Sums of squares for a spin-½ chain with XZX, XZ, ZX and X terms

Each site n ∈ ℤ has a spin ½, with Pauli matrices Xₙ, Yₙ, Zₙ, and

H = Σₙ [−XₙZₙ₊₁Xₙ₊₂ − XₙZₙ₊₁ − ZₙXₙ₊₁ − Xₙ].

Bound the ground-state energy per site, e, by writing H as a constant plus squares.

Bounds are rounded outwards (lower ones down, upper ones up). Gaps come from the printed numbers.

Term by term, e ≥ −4. Anticommuting terms do better, with a term shared among its translates where that helps: (−X₁Z₂X₃ − X₂)² = 2, (−0.5X₁Z₂ − 0.5X₂Z₃)² = 0.5 and (−0.5Z₁X₂ − 0.5Z₂X₃)² = 0.5, so e ≥ −√2 − √0.5 − √0.5 ≥ −2.829.

A square A†A has a nonnegative mean, and a Pauli string's lies in [−1, 1]. Write ≃ for equality once summed over translates.
A = 2X₁ + 3X₂ + 5X₂X₃ + 10iX₁Y₂X₃ − 7X₁Z₂X₃ has A†A = 187 − 140X₂ + 30X₃ + 12X₁X₂ − 100X₁Z₂ − 28Z₂X₃ + 20X₁X₂X₃ − 60X₁Z₂X₃ ≃ 187 − 110X₁ + 12X₁X₂ − 100X₁Z₂ − 28Z₁X₂ + 20X₁X₂X₃ − 60X₁Z₂X₃.
B = 12X₂ − 2X₃ + 4iY₂X₃ − 3X₃X₄ + 6iX₁Y₂X₃ − 7X₂Z₃X₄ has B†B = 258 + 48X₁ + 12X₄ − 48X₂X₃ − 96Z₂X₃ − 168Z₃X₄ − 144X₁Z₂X₃ − 72X₂X₃X₄ ≃ 258 + 60X₁ − 48X₁X₂ − 264Z₁X₂ − 72X₁X₂X₃ − 144X₁Z₂X₃.
The summand of H is then ≃ 0.01 A†A + 0.00273 B†B − 2.57434 − 0.0638 X₁ + 0.01104 X₁X₂ + 0.00072 Z₁X₂ − 0.00344 X₁X₂X₃ − 0.00688 X₁Z₂X₃, so e ≥ −2.66022, after subtracting the sizes of the leftover strings.

A better choice:
C = 7X₂ + 3X₃ + 2iY₂X₃ + 3X₃X₄ + iX₁Y₂X₃ + 11iX₂Y₃X₄ − 12X₂Z₃X₄ has C†C = 337 + 4X₁ − 264X₃ + 18X₄ + 42X₂X₃ − 66X₂Z₃ − 28Z₂X₃ − 168Z₃X₄ − 14X₁Z₂X₃ + 42X₂X₃X₄ − 66X₂Z₃X₄ + 44Z₂Z₃X₄ + 22X₁Z₂Z₃X₄ ≃ 337 − 242X₁ + 42X₁X₂ − 66X₁Z₂ − 196Z₁X₂ + 42X₁X₂X₃ − 80X₁Z₂X₃ + 44Z₁Z₂X₃ + 22X₁Z₂Z₃X₄.
D = 8X₂ − 6X₃ − 3iX₂Y₃ + 2iY₂X₃ − 4X₃X₄ + 6iX₁Y₂X₃ − 6iX₂Y₃X₄ has D†D = 201 + 24X₁ + 84X₄ − 96X₂X₃ − 84X₂Z₃ − 32Z₂X₃ − 12Z₂Z₃ − 96X₁Z₂X₃ − 36X₁Z₂Z₃ − 64X₂X₃X₄ − 96X₂Z₃X₄ − 24Z₂Z₃X₄ − 72X₁Z₂Z₃X₄ ≃ 201 + 108X₁ − 96X₁X₂ − 84X₁Z₂ − 32Z₁X₂ − 12Z₁Z₂ − 64X₁X₂X₃ − 192X₁Z₂X₃ − 36X₁Z₂Z₃ − 24Z₁Z₂X₃ − 72X₁Z₂Z₃X₄.
E = X₂ − X₃ + X₁X₂ + iY₂X₃ + 2iX₁Y₂X₃ − X₁Z₂X₃ − iX₂Y₃X₄ has E†E = 10 + 6X₁ − 4X₂ − 2X₁X₂ + 2X₁Z₂ − 2X₂X₃ − 6Z₂X₃ − 2X₁X₂X₃ − 6X₁Z₂X₃ − 2X₂Z₃X₄ − 2Z₂Z₃X₄ − 4X₁Z₂Z₃X₄ ≃ 10 + 2X₁ − 4X₁X₂ + 2X₁Z₂ − 6Z₁X₂ − 2X₁X₂X₃ − 8X₁Z₂X₃ − 2Z₁Z₂X₃ − 4X₁Z₂Z₃X₄.
F = 2X₂ − 12X₃ − 3iX₂Y₃ + 5iY₂X₃ − 6iX₁Y₂X₃ + 10X₁Z₂X₃ − 2Z₁Z₂X₃ − 5iX₂Y₃X₄ has F†F = 347 − 60X₁ − 120X₂ + 30X₄ + 100X₁X₂ − 240X₁Z₂ − 20Z₁X₂ + 48Z₁Z₂ − 48X₂X₃ − 72X₂Z₃ − 20Z₂X₃ − 30Z₂Z₃ + 24X₁Z₂X₃ + 36X₁Z₂Z₃ − 120X₂Z₃X₄ − 50Z₂Z₃X₄ + 60X₁Z₂Z₃X₄ ≃ 347 − 150X₁ + 52X₁X₂ − 312X₁Z₂ − 40Z₁X₂ + 18Z₁Z₂ − 96X₁Z₂X₃ + 36X₁Z₂Z₃ − 50Z₁Z₂X₃ + 60X₁Z₂Z₃X₄.
The summand of H is then ≃ 0.00394 C†C + 0.002 D†D + 0.0145 E†E + 0.00193 F†F − 2.54449 − 0.00202 X₁ − 0.01584 X₁X₂ + 0.0012 X₁Z₂ + 0.00044 Z₁X₂ − 0.01074 Z₁Z₂ − 0.00848 X₁X₂X₃ + 0.00048 X₁Z₂X₃ + 0.00252 X₁Z₂Z₃ + 0.00014 Z₁Z₂X₃ − 0.00048 X₁Z₂Z₃X₄, so e ≥ −2.58683, after subtracting the sizes of the leftover strings.

Matrix-product states of bond dimension χ give e ≤ −2.51802 (χ = 2) and −2.518174 (χ = 4 to 32). From its unrounded means, the best has ⟨C†C⟩ = 1.15, ⟨D†D⟩ = 4.16, ⟨E†E⟩ = 0.65 and ⟨F†F⟩ = 6.5. With their weights these contribute 0.0045 + 0.0083 + 0.0094 + 0.0125 = 0.0347 to its excess of about 0.0687 over −2.58683, and the leftover strings the rest. The best product state found has −2.144784, which puts the correlation energy at about 0.373390. Gaps to −2.518174 below are fractions of that.

A semidefinite program finds the best squares built from all strings, of limited length, in a window of sites, with leftover terms of H bounded by their size:

most factors | most sites spanned | window | strings | e ≥ | gap | time
1 | 1 | 4 | 13 | −3.189 | 180% | 0.01 s
1 | 1 | 12 | 37 | −3.185 | 179% | 0.02 s
2 | 2 | 4 | 40 | −2.5243 | 1.6% | 0.03 s
2 | 2 | 10 | 112 | −2.5193 | 0.30% | 0.5 s
2 | 3 | 6 | 100 | −2.51849 | 0.085% | 0.3 s
3 | 3 | 4 | 112 | −2.5231 | 1.3% | 0.1 s
3 | 3 | 6 | 208 | −2.51849 | 0.085% | 2 s
2 | 3 | 10 | 184 | −2.518192 | 0.0048% | 2 s

So −2.518192 ≤ e ≤ −2.518174. The lower bound comes from the row (2, 3, 10), by a separate certificate that is not printed.

uncertified mean | best row's optimum | trial state
XₙZₙ₊₁Xₙ₊₂ | 0.676 | 0.676
XₙZₙ₊₁ | 0.583 | 0.583
ZₙXₙ₊₁ | 0.583 | 0.583
Xₙ | 0.676 | 0.676
XₙXₙ₊₁ | 0.374 | 0.374
ZₙZₙ₊₁ | 0.096 | 0.096
XₙXₙ₊₁Xₙ₊₂ | 0.202 | 0.202
XₙZₙ₊₁Zₙ₊₂ | 0.139 | 0.139
ZₙZₙ₊₁Xₙ₊₂ | 0.139 | 0.139